Relaxation rate of a birth–death process with inflow

A count n = 0, 1, 2, … rises by one at rate b(n) = 12 (inflow) and falls by one at rate d(n) = 0.25n(n + 4) + 4 min(n, 4) (recombination with an excess partner + service). Bound the generator's gap Δ, with no cut-off on n.

Bounds are rounded outwards (lower ones down, upper ones up), and the constant B in Hardy's inequality is rounded up. Percentages come from the printed bounds.

For any observable f, the differences f(n+1) − f(n) decay under a tridiagonal matrix whose row n is −d(n), a(n) = b(n) + d(n+1), −b(n+1). Constants drop out, so its lowest level is Δ. A positive trial vector with successive ratios v(n) gives Chen's Barta-type bound Δ ≥ inf κ(n), κ = a(n) − d(n)/v(n−1) − b(n+1)v(n).
With v = 1, κ = 0.5n + 1.25 for n ≥ 4, and runs 5.25, 5.75, 6.25, 6.75, 3.25, 3.75, 4.25, …. Its least value is at n = 4, so Δ ≥ 13/4.
With v = 11/10, κ = (5n² + 130n + 331)/220 for n ≥ 4, and runs 4.05, 5.03, 6.05, 7.12, 4.23, 5.03, …. Its least value is at n = 0, so Δ ≥ 81/20.

From π(n+1)/π(n) = b(n)/d(n+1), the equilibrium π runs 0.111, 0.254, 0.278, 0.193, 0.097, 0.043, 0.016, 0.0056, …, with median 2. Hardy's inequality gives Δ ≥ 1/(4B), where B is the largest product of a tail's probability and the resistance Σ1/(πb) between it and the median. From the unrounded π, the largest on each side are 0.366 × 0.327 for n ≤ 1 and 0.163 × 0.732 for n ≥ 4. So Δ ≥ 1/(4 × 0.12) ≥ 2.08.

To force κ ≥ x, take p(n) = b(n+1)v(n) from the pivots p(n) = a(n) − x − b(n)d(n)/p(n−1):
n | b | d | a | p at x = 5.5, rounded down | at 5.7, up
0 | 12 | 0 | 17.25 | 11.7 | 11.6
1 | 12 | 5.25 | 23 | 12.1 | 11.9
2 | 12 | 11 | 29.25 | 12.8 | 12.5
3 | 12 | 17.25 | 36 | 14.3 | 13.8
4 | 12 | 24 | 39.25 | 13.6 | 12.7
5 | 12 | 27.25 | 43 | 13.4 | 11.6
6 | 12 | 31 | 47.25 | 13.9 | 9.49
7 | 12 | 35.25 | 52 | 16 | 1.73
8 | 12 | 40 | 57.25 | – | −225
As p(7) ≥ (4/3)b(8), continue with v = 4/3. Then κ(8 + j) − 5.5 ≥ (j² + 28j + 92)/16 ≥ 0, so Δ ≥ 5.5. The pivot −225 shows that a finite block has a level at or below 5.7, so Δ ≤ 5.7.

The same two tests, with x optimized:
pivots kept | tail v | Δ ≥ | Δ ≤ | width over the best upper bound | seconds
2 | 9/8 | 4.41 | 11.7 | 131% | 0.02
4 | 13/10 | 5.17 | 7.48 | 41% | 0.03
6 | 11/10 | 5.546 | 6.09 | 9.7% | 0.02
8 | 51/50 | 5.5836 | 5.668 | 1.5% | 0.02
10 | 1 | 5.58530 | 5.5928 | 0.13% | 0.02
12 | 1 | 5.58548 | 5.58586 | 0.0068% | 0.03
14 | 1 | 5.58550 | 5.58552 | <0.001% | 0.02

So 5.58550 ≤ Δ ≤ 5.58552, a width of under 0.001% of the upper bound. Hardy reaches 37% of that bound, and v = 11/10 reaches 73%. The test function n has ⟨b⟩/Var n ≈ 12.00/2.136, about 1.01 times that bound (uncertified).